Building the Kantorovich potential of three electrons on 8 sites of a honeycomb lattice

A finite lattice model has three electrons, at most one per site. Along two unit vectors at 60°, the sites are A (3,0), B (3,1), C (4,1), D (1,2), E (2,2), F (0,3), G (2,3), H (0,4):

     A
      B C
   D E
  F   G
   H

The softened Coulomb pair energy 120/√(r² + 1) is rounded to w = 85, 60, 54, 42, 38, 33, 32 at squared distances r² = 1, 3, 4, 7, 9, 12, 13. The mean occupations are ρ = A 0.2, B 0.4, C 0.2, D 0.6, E 0.8, F 0.2, G 0.4, H 0.2. A plan is a mixture of configurations (lists of occupied sites) with these means, and V is the least mean repulsion of any plan. No quantum state with these occupations has less.

The pair energies are
   B  C  D  E  F  G  H
A 85 60 54 60 38 42 32
B    85 60 85 42 60 38
C       42 60 33 54 32
D          85 85 60 60
E             60 85 54
F                54 85
G                   60

Given any potential u on the sites, call a configuration's repulsion minus its sum of u its net energy. If c is the lowest of the 56 net energies, averaging gives V ≥ c + Σ u_i ρ_i. Start from the Hartree potential Σ_{j≠i} w_ij ρ_j, rounded: u = A 157, B 178, C 154, D 164, E 166, F 169, G 170, H 148. The lowest is AFG, with c = 134 − 157 − 169 − 170 = −362, so V ≥ −362 + 496 = 134.

If every lowest configuration has at most k electrons in a set S, but ρ(S) > k, raising u on S by δ gains δ(ρ(S) − k), until a fuller configuration ties. Each step scans many sets for an S with a large gain. It lists the configurations that are lowest, then one that ties with them soonest and its present net energy.
1. S = DE has ρ = 1.4 but gets none from AFG. CEF has 1 there, at 153 − 154 − 166 − 169 = −336, so δ = 26. Now u = (157, 178, 154, 190, 192, 169, 170, 148), c = −362, V ≥ 170.4.
2. S = EG has ρ = 1.2 but gets 1 from AFG, CEF. AEG has 2 there, at 187 − 157 − 192 − 170 = −332, so δ = 30. Now u = (157, 178, 154, 190, 222, 169, 200, 148), c = −392, V ≥ 176.4.
3. S = DEH has ρ = 1.6 but gets at most 1 from AEG, AFG, CEF, EFG. DEG has 2 there, at 230 − 190 − 222 − 200 = −382, so δ = 10. Now u = (157, 178, 154, 200, 232, 169, 200, 158), c = −402, V ≥ 182.4.
4. S = BE has ρ = 1.2 but gets 1 from AEG, CEF, DEG, EFG. BEF has 2 there, at 187 − 178 − 232 − 169 = −392, so δ = 10. Now u = (157, 188, 154, 200, 242, 169, 200, 158), c = −412, V ≥ 184.4.
5. S = ABCD has ρ = 1.4 but gets at most 1 from AEG, BEF, CEF, DEG, EFG. CDE has 2 there, at 187 − 154 − 200 − 242 = −409, so δ = 3. Now u = (160, 191, 157, 203, 242, 169, 200, 158), c = −415, V ≥ 185.6.
6. S = ABDH has ρ = 1.4 but gets at most 1 from AEG, BEF, CDE, CEF, DEG. AEH has 2 there, at 146 − 160 − 242 − 158 = −414, so δ = 1. Now u = (161, 192, 157, 204, 242, 169, 200, 159), c = −416, V ≥ 186.

The lowest configurations can now be mixed into ρ, and such a plan attains the bound:
probability | configuration | repulsion | sum of u
0.2 | AEH | 60 + 32 + 54 = 146 | 562
0.2 | BDG | 60 + 60 + 60 = 180 | 596
0.2 | BEF | 85 + 42 + 60 = 187 | 603
0.2 | CDE | 42 + 60 + 85 = 187 | 603
0.2 | DEG | 85 + 60 + 85 = 230 | 646
Hence V = 0.2·146 + 0.2·180 + 0.2·187 + 0.2·187 + 0.2·230 = 186, which is 61.96 below the mean field, Σ_{i<j} w_ij ρ_i ρ_j = 247.96. Relative to that 61.96, the gap was 84% initially, 25% after step 1, 5.8% after step 3 and 0.65% after step 5.